Staging in an intercalation compound, with V₂, V₃, V₄ and μ

Each gallery of an infinite layered host is empty or full, n = 0 or 1, and full galleries must be at least 2 apart. The energy is the sum over i of w = V₂nᵢ₋₂nᵢ + V₃nᵢ₋₃nᵢ + V₄nᵢ₋₄nᵢ − μnᵢ. Bound the least energy per gallery, E₀, over all sequences, for (V₂, V₃, V₄, μ) = (3, 2, −1, 5), (−3, −3, 1, 2) and (1, 2, 1, 4).

A sequence is a walk v → v′ on 8 states, the last four symbols, and w(x) is the cost of appending x, with × if that is forbidden. For any function u, u(v′) − u(v) telescopes, so E₀ ≥ min [w + u(v′) − u(v)] over all steps. Any cycle's mean cost is an upper bound, and the best u reaches the minimum mean cycle.

For (3, 2, −1, 5), no step is cheaper than appending 1 to 1000, so E₀ ≥ −1 − 5 = −6.

v | w(0) | w(1)
0000 | 0 | −5
0001 | 0 | ×
0010 | 0 | −2
0100 | 0 | −3
0101 | 0 | ×
1000 | 0 | −6
1001 | 0 | ×
1010 | 0 | −3

Write the state as abde. A linear program finds the best polynomial u of each degree.
Karp's algorithm finds the cycle (01), which gives E₀ ≤ −3/2. Gaps are relative to the full range of the energy per gallery, from the minimum to the maximum mean cycle, 3/2.
Degree 1, 4 coefficients: u = 2d + 4e gives E₀ ≥ −2, a gap of 33%.
Degree 2, 7 coefficients: u = (3b + 6d + 9e − 3be)/2 gives E₀ ≥ −3/2. Then no excess Δ = w + u(v′) − u(v) + 3/2 is negative:

v | u | Δ(0) | Δ(1)
0000 | 0 | 3/2 | 1
0001 | 9/2 | 0 | ×
0010 | 3 | 0 | 1
0100 | 3/2 | 0 | 3/2
0101 | 9/2 | 0 | ×
1000 | 0 | 3/2 | 0
1001 | 9/2 | 0 | ×
1010 | 3 | 0 | 0

Δ vanishes along 0101 → 1010 → 0101, which repeats (01), which is stage 2, so E₀ = (V₂ + V₄ − μ)/2 = −3/2. The only other such cycle, (0001), shares no state with it, so there is no residual entropy. Now vary μ alone. As E₀ is concave, certificates at the crossings and limits (not shown) prove the whole table.

a ground state | E₀ | range
(0) | 0 | μ ≤ −1
(0001) | (−1 − μ)/4 | −1 ≤ μ ≤ 5
(01) | (2 − μ)/2 | μ ≥ 5

For (−3, −3, 1, 2), no step is cheaper than appending 1 to 0010, so E₀ ≥ −3 − 2 = −5.

v | w(0) | w(1)
0000 | 0 | −2
0001 | 0 | ×
0010 | 0 | −5
0100 | 0 | −5
0101 | 0 | ×
1000 | 0 | −1
1001 | 0 | ×
1010 | 0 | −4

Degree 1, 4 coefficients: u = a + 2b + 3d + 4e gives E₀ ≥ −2. Then no excess Δ = w + u(v′) − u(v) + 2 is negative:

v | u | Δ(0) | Δ(1)
0000 | 0 | 2 | 4
0001 | 4 | 1 | ×
0010 | 3 | 1 | 0
0100 | 2 | 1 | 0
0101 | 6 | 0 | ×
1000 | 1 | 1 | 4
1001 | 5 | 0 | ×
1010 | 4 | 0 | 0

Δ vanishes along 0101 → 1010 → 0101, which repeats (01), which is stage 2, so E₀ = (V₂ + V₄ − μ)/2 = −2. Other cycles, such as (00101), have no excess either. In all, 6 steps on 5 states lie on such cycles. The largest eigenvalue of their adjacency matrix is the root 1.2365 of x⁵ − x³ − 1, whose logarithm, 0.212, is the residual entropy per gallery. Now vary μ alone.

a ground state | E₀ | range
(0) | 0 | μ ≤ −3
(00101) | (−6 − 2μ)/5 | −3 ≤ μ ≤ 2
(01) | (−2 − μ)/2 | μ ≥ 2

For (1, 2, 1, 4), no step is cheaper than appending 1 to 0000, so E₀ ≥ −4.

v | w(0) | w(1)
0000 | 0 | −4
0001 | 0 | ×
0010 | 0 | −3
0100 | 0 | −2
0101 | 0 | ×
1000 | 0 | −3
1001 | 0 | ×
1010 | 0 | −2

Karp's algorithm finds the cycle (01), which gives E₀ ≤ −1. Gaps are relative to the full range, 1.
Degree 1, 4 coefficients: u = (a + 2b + 5d + 8e)/3 gives E₀ ≥ −4/3, a gap of 33%.
Degree 2, 7 coefficients: u = a + 2b + 2d + 3e − ae − be gives E₀ ≥ −1. Then no excess Δ = w + u(v′) − u(v) + 1 is negative:

v | u | Δ(0) | Δ(1)
0000 | 0 | 1 | 0
0001 | 3 | 0 | ×
0010 | 2 | 1 | 0
0100 | 2 | 0 | 0
0101 | 4 | 0 | ×
1000 | 1 | 0 | 0
1001 | 3 | 0 | ×
1010 | 3 | 0 | 0

Δ vanishes along 0101 → 1010 → 0101, which repeats (01), which is stage 2, so E₀ = (V₂ + V₄ − μ)/2 = −1. Other cycles, such as (00101), (000101) and (0000101), have no excess either. In all, 11 steps on 8 states lie on such cycles. The largest eigenvalue of their adjacency matrix is the root 1.3706 of x⁷ − x⁵ − x² − x − 1, whose logarithm, 0.315, is the residual entropy per gallery. Now vary μ alone.

a ground state | E₀ | range
(0) | 0 | μ ≤ 0
(00001) | −μ/5 | 0 ≤ μ ≤ 5/3
(0000101) | (1 − 2μ)/7 | 5/3 ≤ μ ≤ 4
(01) | (2 − μ)/2 | μ ≥ 4